Choosing moments to bound the energy of 6-vinylfulvene in the Pariser–Parr–Pople model

The molecule is C₈H₈, with the SMILES C=CC=C1C=CC=C1. Its eight carbons, numbered in that order, have one π orbital each, and the eight bonds are 1–2–…–8 and 4–8. The Hamiltonian is H = −t Σ hᵢⱼ + U Σ nᵢ↑nᵢ↓ + Σ Vᵢⱼ(nᵢ − 1)(nⱼ − 1), where hᵢⱼ = Σσ (c†ᵢσ cⱼσ + h.c.) hops along a bond. Here t = 2.4 eV and U = 11.26 eV. The geometry is idealized as flat, with bonds of 1.4 Å, regular rings, radial bonds from the rings and 120° angles in the chains; 1–2–3–4 and 2–3–4–8 are trans. The last sum has each pair of atoms once. At r Å apart, Vᵢⱼ is Ohno's form U/√(1 + (Ur/14.4)²) rounded to 0.01 eV, which at the shortest distances gives 7.59 eV at 1.40 Å, 5.54 eV at 2.265 Å and 5.25 eV at 2.425 Å.

E₀ is the lowest energy of this finite lattice model with eight π electrons. Which of 11 families of constraints raise a lower bound on it most?

Bounds are rounded outwards (lower ones down, upper ones up). Unless stated otherwise, gaps and percentages come from the printed numbers.

The Hückel levels are −5.196, −3.537, −1.846, −1.483, 0.391, 3.033, 3.883 and 4.756 eV, so eight free electrons close a shell below a gap of 1.874 eV, at a total of −24.12 eV. With the interaction, the best determinant found, which breaks spin symmetry with |n↑ − n↓| up to 0.39, gives E₀ ≤ −15.584 eV, and a Lanczos vector of spin 0 over 4900 determinants gives E₀ ≤ −16.875 eV. Their difference, 1.291 eV, serves as the correlation energy.

A ground state makes the matrix ⟨A†B⟩ positive semidefinite for A, B in any list of operators, and has ⟨A†(Σnᵢ − 8)⟩ = 0, so the least ⟨H⟩ under these conditions is a lower bound. The first list has 1, cᵢσ, nᵢ, nᵢ↑nᵢ↓, cᵢ↑cᵢ↓, the spins Sᵢ and their adjoints. Averaging over spin rotations leaves 212 unknown moments, and the bound is −23.561 eV. No state has the optimal moments found. They make atom 2 empty, single and double with probabilities p₀ = 0.002, p₁ = 0.998 and p₂ = 0.000, for which Cauchy–Schwarz limits √(⟨h₁₂⟩² + ⟨h₂₃⟩²) to √(8p₁)(√p₀ + √p₂) = 0.13, yet they have √(1.724² + 0.996²) = 1.99.

At atom 4 the equations of motion are
  [c₄↑, H] = −2.4c₃↑ − 2.4c₅↑ − 2.4c₈↑ + 11.26n₄↓c₄↑ + φc₄↑,
  [n₄↓c₄↑, H] = 11.26n₄↓c₄↑ + φn₄↓c₄↑ − 2.4(n₄↓c₃↑ − S⁻₄c₃↓ + c†₃↓c₄↑c₄↓) − 2.4(n₄↓c₅↑ − S⁻₄c₅↓ + c†₅↓c₄↑c₄↓) − 2.4(n₄↓c₈↑ − S⁻₄c₈↓ + c†₈↓c₄↑c₄↓),
where φ = 7.59(n₃ − 1) + 7.59(n₅ − 1) + 7.59(n₈ − 1) + 5.54(n₆ − 1) + … is the potential of the other atoms.
They suggest some of these 11 candidates, each taken together with adjoints, spin-rotated images and i ↔ j:
- Hubbard operators: nᵢ↓cᵢ↑ on the 8 atoms
- bond hops: c†ᵢσ cⱼσ′ on the 8 bonds
- bond pairs: cᵢσ cⱼσ′ on the 8 bonds
- spin-dressed electrons: Sᶻᵢcⱼ↑ + S⁻ᵢcⱼ↓ on the 8 bonds
- pair-dressed holes: c†ⱼ↓cᵢ↑cᵢ↓ on the 8 bonds
- spin-3/2 operators: S⁺ᵢcⱼ↓ on the 8 bonds
- distant spin dressings: Sᶻᵢcₖ↑ + S⁻ᵢcₖ↓ on the 9 pairs i, k two bonds apart
- distant charge dressings: nᵢcₖ↑ on the 9 pairs i, k two bonds apart
- two-site density matrices: ρ ⪰ 0 on the 8 bonds
- three-site density matrices: ρ ⪰ 0 on the 9 connected triples
- stationarity conditions: ⟨[H, A†B]⟩ = 0, true of any eigenstate, for A and B of the form cᵢ↑ or nᵢ↓cᵢ↑

Each round tries every candidate left. The table gives the share of the remaining gap that it closes, and the best is kept. A row ends when its family is kept. We stop after six rounds. Figures for sets whose bounds aren't printed use unrounded values.

candidate | round 1 | round 2 | round 3 | round 4 | round 5 | round 6
Hubbard operators | 57% | 18% | 12% | 12% | 27%
bond hops | 75%
bond pairs | 35% | 6% | 17% | 1% | 3% | 1%
spin-dressed electrons | 0% | 28%
pair-dressed holes | 33% | 15% | 20% | 11% | 14% | 19%
spin-3/2 operators | 0% | 0.2% | 0.3% | 0% | <0.1% | 0%
distant spin dressings | 0% | 2% | 3% | 12% | 12% | 24%
distant charge dressings | 6% | 1% | 6% | 14%
two-site density matrices | 26% | 1% | 7% | 0% | 0% | 0%
three-site density matrices | 62% | 21% | 36%
stationarity conditions | 0% | 0.2% | 0.1% | <0.1% | <0.1% | 0.1%

round | added | moments | largest block | seconds for the kept set | E₀ ≥ | gap/correlation energy
1 | bond hops | 475 | 32 | 0.3 | −18.545 | 129%
2 | spin-dressed electrons | 655 | 32 | 0.5 | −18.072 | 93%
3 | three-site density matrices | 1177 | 32 | 1.6 | −17.642 | 59%
4 | distant charge dressings | 1563 | 42 | 3.0 | −17.533 | 51%
5 | Hubbard operators | 1730 | 50 | 3.8 | −17.357 | 37%
6 | distant spin dressings | 2316 | 68 | 9.8 | −17.241 | 28%

The spin-dressed electrons work together with the bond hops: they raise the bound by under 0.001 eV in round 1, but by 0.473 eV in round 2. Once the bond hops are in, the gain from three-site density matrices falls from 4.177 eV to 0.352 eV. Leaving one family out of the final set multiplies its gap by 2.00 (bond hops), 1.51 (spin-dressed electrons), 1.85 (three-site density matrices), 1.50 (distant charge dressings), 1.60 (Hubbard operators) and 1.32 (distant spin dressings).

Here are some uncertified moments of the optima found, beside the trial state's. Some spin correlations are left out.

moment | round 1 | round 2 | round 6 | trial state
⟨n₁⟩ | 0.979 | 0.964 | 0.967 | 0.965
⟨n₂⟩ | 1.006 | 0.999 | 1.000 | 1.001
⟨n₃⟩ | 0.945 | 0.935 | 0.936 | 0.923
⟨n₄⟩ | 1.022 | 1.000 | 0.981 | 0.965
⟨n₅⟩ | 1.011 | 1.042 | 1.056 | 1.071
⟨n₆⟩ | 1.013 | 1.010 | 1.002 | 1.001
⟨n₇⟩ | 1.012 | 1.010 | 1.003 | 1.002
⟨n₁↑n₁↓⟩ | 0.126 | 0.122 | 0.130 | 0.135
⟨n₂↑n₂↓⟩ | 0.183 | 0.187 | 0.184 | 0.185
⟨n₃↑n₃↓⟩ | 0.131 | 0.142 | 0.147 | 0.141
⟨n₄↑n₄↓⟩ | 0.187 | 0.196 | 0.193 | 0.180
⟨n₅↑n₅↓⟩ | 0.148 | 0.191 | 0.211 | 0.224
⟨n₆↑n₆↓⟩ | 0.150 | 0.176 | 0.183 | 0.187
⟨n₇↑n₇↓⟩ | 0.150 | 0.176 | 0.184 | 0.187
⟨h₁₂⟩ | 1.546 | 1.567 | 1.600 | 1.665
⟨h₂₃⟩ | 1.068 | 1.040 | 0.926 | 0.848
⟨h₃₄⟩ | 1.210 | 1.250 | 1.368 | 1.435
⟨h₄₅⟩ | 1.029 | 0.960 | 0.832 | 0.740
⟨h₄₈⟩ | 1.027 | 0.955 | 0.830 | 0.737
⟨h₅₆⟩ | 1.338 | 1.404 | 1.471 | 1.589
⟨h₆₇⟩ | 1.083 | 0.987 | 0.885 | 0.798
⟨S₁·S₂⟩ | – | −0.359 | −0.394 | −0.415
⟨S₂·S₃⟩ | – | −0.155 | −0.141 | −0.117
⟨S₃·S₄⟩ | – | −0.231 | −0.290 | −0.310
⟨S₄·S₅⟩ | – | −0.127 | −0.100 | −0.070
⟨S₄·S₈⟩ | – | −0.126 | −0.101 | −0.070
⟨S₅·S₆⟩ | – | −0.310 | −0.334 | −0.356

With the multipliers checked in interval arithmetic, the families kept give −17.241 ≤ E₀ ≤ −16.875 eV. For the plain Hubbard model on the same graph, in units of t, here is the bracket with the first list and Hubbard operators, and the share of it that one more family closes.

model | Hubbard, U = 1t | Hubbard, U = 2t | Hubbard, U = 4t
E₀ ≤ | −8.162 | −6.604 | −4.473
E₀ ≥ | −8.306 | −7.059 | −5.339
bond hops | 0.4% | 3% | 4%
bond pairs | 0% | 0% | 0%
spin-dressed electrons | 62% | 62% | 59%
pair-dressed holes | 10% | 8% | 7%
spin-3/2 operators | 0% | 0% | 0%
distant spin dressings | 50% | 41% | 31%
distant charge dressings | 21% | 11% | 4%
two-site density matrices | 0% | 0% | 0%
three-site density matrices | 30% | 35% | 37%
stationarity conditions | 0.1% | 0.1% | 0%